Testing 15 moments of four fermion modes

The c are fermion operators, and n = c†c. Does any state have these means?
  (a) ⟨n₂⟩ = 0.45, ⟨n₄⟩ = 0.95, ⟨n₁n₂⟩ = 0, ⟨n₁n₃⟩ = 0.05, ⟨n₁n₄⟩ = 0.45, ⟨n₂n₃⟩ = 0, ⟨n₂n₄⟩ = 0.45, ⟨c†₂c₄⟩ = 0.2, ⟨n₁c†₂c₄⟩ = 0, ⟨n₁c†₃c₄⟩ = −0.05, ⟨n₂c†₁c₄⟩ = 0, ⟨n₂c†₃c₄⟩ = 0, ⟨n₄c†₁c₂⟩ = 0.45, ⟨n₄c†₂c₃⟩ = −0.15, ⟨c†₁c†₃c₄c₂⟩ = −0.15
  (b) ⟨n₂⟩ = 0.9, ⟨n₄⟩ = 0.5, ⟨n₁n₂⟩ = 0, ⟨n₁n₃⟩ = 0, ⟨n₁n₄⟩ = 0.1, ⟨n₂n₃⟩ = 0.4, ⟨n₂n₄⟩ = 0.4, ⟨c†₂c₄⟩ = 0.1, ⟨n₁c†₂c₄⟩ = 0.1, ⟨n₁c†₃c₄⟩ = 0, ⟨n₂c†₁c₄⟩ = −0.3, ⟨n₂c†₃c₄⟩ = 0.4, ⟨n₄c†₁c₂⟩ = 0.5, ⟨n₄c†₂c₃⟩ = 0, ⟨c†₁c†₃c₄c₂⟩ = 0
  (c) ⟨n₂⟩ = 0.8, ⟨n₄⟩ = 0.2, ⟨n₁n₂⟩ = 0.64, ⟨n₁n₃⟩ = 0.16, ⟨n₁n₄⟩ = 0.04, ⟨n₂n₃⟩ = 0, ⟨n₂n₄⟩ = 0.16, ⟨c†₂c₄⟩ = 0.16, ⟨n₁c†₂c₄⟩ = 0.16, ⟨n₁c†₃c₄⟩ = 0.08, ⟨n₂c†₁c₄⟩ = 0.32, ⟨n₂c†₃c₄⟩ = 0, ⟨n₄c†₁c₂⟩ = −0.08, ⟨n₄c†₂c₃⟩ = 0, ⟨c†₁c†₃c₄c₂⟩ = −0.46
  (d) ⟨n₂⟩ = 0.5, ⟨n₄⟩ = 0.4, ⟨n₁n₂⟩ = 0.45, ⟨n₁n₃⟩ = 0.05, ⟨n₁n₄⟩ = 0.3, ⟨n₂n₃⟩ = 0, ⟨n₂n₄⟩ = 0.05, ⟨c†₂c₄⟩ = 0.1, ⟨n₁c†₂c₄⟩ = −0.2, ⟨n₁c†₃c₄⟩ = 0, ⟨n₂c†₁c₄⟩ = 0.15, ⟨n₂c†₃c₄⟩ = 0, ⟨n₄c†₁c₂⟩ = 0.2, ⟨n₄c†₂c₃⟩ = −0.15, ⟨c†₁c†₃c₄c₂⟩ = 0.05

(a) For A = x₁·c†₂c₃c₁ + x₂·c†₂c₄c₁ + x₃·n₂c₄ + x₄·n₄c₁ with real x, every state has ⟨A†A + AA†⟩ = xᵀMx ≥ 0 (the T2 condition). Here Mᵢⱼ is the real part of ⟨Oᵢ†Oⱼ + OⱼOᵢ†⟩, for the operators O in A. The given means are real, so the adjoint of each operator has the same mean:
  M₁₁ = ⟨n₂⟩ − ⟨n₁n₂⟩ + ⟨n₁n₃⟩ − ⟨n₂n₃⟩; M₁₂ = ⟨n₁c†₃c₄⟩ − ⟨n₂c†₃c₄⟩; M₁₃ = −⟨c†₁c†₃c₄c₂⟩; M₁₄ = ⟨n₄c†₂c₃⟩
  M₂₂ = ⟨n₂⟩ − ⟨n₁n₂⟩ + ⟨n₁n₄⟩ − ⟨n₂n₄⟩; M₂₃ = −⟨n₄c†₁c₂⟩; M₂₄ = ⟨c†₂c₄⟩ − ⟨n₁c†₂c₄⟩
  M₃₃ = ⟨n₂⟩; M₃₄ = −⟨n₂c†₁c₄⟩
  M₄₄ = ⟨n₄⟩
With the given numbers, M = [[0.5, −0.05, 0.15, −0.15], [−0.05, 0.45, −0.45, 0.2], [0.15, −0.45, 0.45, 0], [−0.15, 0.2, 0, 0.95]]. No principal 2 × 2 minor is negative. Completing squares,
  20xᵀMx = (x₁ − 3x₂ + 3x₃)² + (1/9)(9x₁ + 2x₂ − 3x₄)² + (2/81)(7x₂ + 27x₄)² − (134/81)x₂².

The squared forms are independent, so a negative coefficient makes xᵀMx negative for some x, and no state has these means. For example, A = −2n₂c₄ + n₄c₁ + c†₂c₃c₁ − 2c†₂c₄c₁ demands 9⟨n₂⟩ + ⟨n₄⟩ − 4⟨c†₂c₄⟩ − 5⟨n₁n₂⟩ + ⟨n₁n₃⟩ + 4⟨n₁n₄⟩ − ⟨n₂n₃⟩ − 4⟨n₂n₄⟩ + 4⟨n₁c†₂c₄⟩ − 4⟨n₁c†₃c₄⟩ + 4⟨n₂c†₁c₄⟩ + 4⟨n₂c†₃c₄⟩ − 8⟨n₄c†₁c₂⟩ + 2⟨n₄c†₂c₃⟩ + 4⟨c†₁c†₃c₄c₂⟩ ≥ 0, but 9·0.45 + 0.95 − 4·0.2 + 0.05 + 4·0.45 − 4·0.45 − 4·(−0.05) − 8·0.45 + 2·(−0.15) + 4·(−0.15) = −0.05.

(b) With the given numbers, M = [[0.5, −0.4, 0, 0], [−0.4, 0.6, −0.5, 0], [0, −0.5, 0.9, 0.3], [0, 0, 0.3, 0.5]]. Completing squares,
  10xᵀMx = (1/5)(5x₁ − 4x₂)² + (1/5)(3x₃ + 5x₄)² + (1/70)(14x₂ − 25x₃)² − (121/70)x₃².

No state has these means: A = 2n₂c₄ − n₄c₁ + 2c†₂c₃c₁ + 3c†₂c₄c₁ demands 17⟨n₂⟩ + ⟨n₄⟩ − 6⟨c†₂c₄⟩ − 13⟨n₁n₂⟩ + 4⟨n₁n₃⟩ + 9⟨n₁n₄⟩ − 4⟨n₂n₃⟩ − 9⟨n₂n₄⟩ + 6⟨n₁c†₂c₄⟩ + 12⟨n₁c†₃c₄⟩ + 4⟨n₂c†₁c₄⟩ − 12⟨n₂c†₃c₄⟩ − 12⟨n₄c†₁c₂⟩ − 4⟨n₄c†₂c₃⟩ − 8⟨c†₁c†₃c₄c₂⟩ ≥ 0, but 17·0.9 + 0.5 − 6·0.1 + 9·0.1 − 4·0.4 − 9·0.4 + 6·0.1 + 4·(−0.3) − 12·0.4 − 12·0.5 = −0.5.

(c) With the given numbers, M = [[0.32, 0.08, 0.46, 0], [0.08, 0.04, 0.08, 0], [0.46, 0.08, 0.8, −0.32], [0, 0, −0.32, 0.2]]. Completing squares,
  50xᵀMx = (2/5)(−8x₃ + 5x₄)² + 2(2x₁ + x₂ + 2x₃)² + (1/8)(8x₁ + 15x₃)² − (869/40)x₃².

No state has these means: A = −n₂c₄ − n₄c₁ + c†₂c₃c₁ demands 2⟨n₂⟩ + ⟨n₄⟩ − ⟨n₁n₂⟩ + ⟨n₁n₃⟩ − ⟨n₂n₃⟩ − 2⟨n₂c†₁c₄⟩ − 2⟨n₄c†₂c₃⟩ + 2⟨c†₁c†₃c₄c₂⟩ ≥ 0, but 2·0.8 + 0.2 − 0.64 + 0.16 − 2·0.32 + 2·(−0.46) = −0.24.

(d) With the given numbers, M = [[0.1, 0, −0.05, −0.15], [0, 0.3, −0.2, 0.3], [−0.05, −0.2, 0.5, −0.15], [−0.15, 0.3, −0.15, 0.4]]. Completing squares,
  20xᵀMx = (1/2)(2x₁ − x₃ − 3x₄)² + (2/3)(3x₂ − 2x₃ + 3x₄)² + (1/246)(41x₃ − 3x₄)² − (104/41)x₄².

No state has these means: A = n₄c₁ + c†₂c₃c₁ − c†₂c₄c₁ demands 2⟨n₂⟩ + ⟨n₄⟩ − 2⟨c†₂c₄⟩ − 2⟨n₁n₂⟩ + ⟨n₁n₃⟩ + ⟨n₁n₄⟩ − ⟨n₂n₃⟩ − ⟨n₂n₄⟩ + 2⟨n₁c†₂c₄⟩ − 2⟨n₁c†₃c₄⟩ + 2⟨n₂c†₃c₄⟩ + 2⟨n₄c†₂c₃⟩ ≥ 0, but 2·0.5 + 0.4 − 2·0.1 − 2·0.45 + 0.05 + 0.3 − 0.05 + 2·(−0.2) + 2·(−0.15) = −0.1.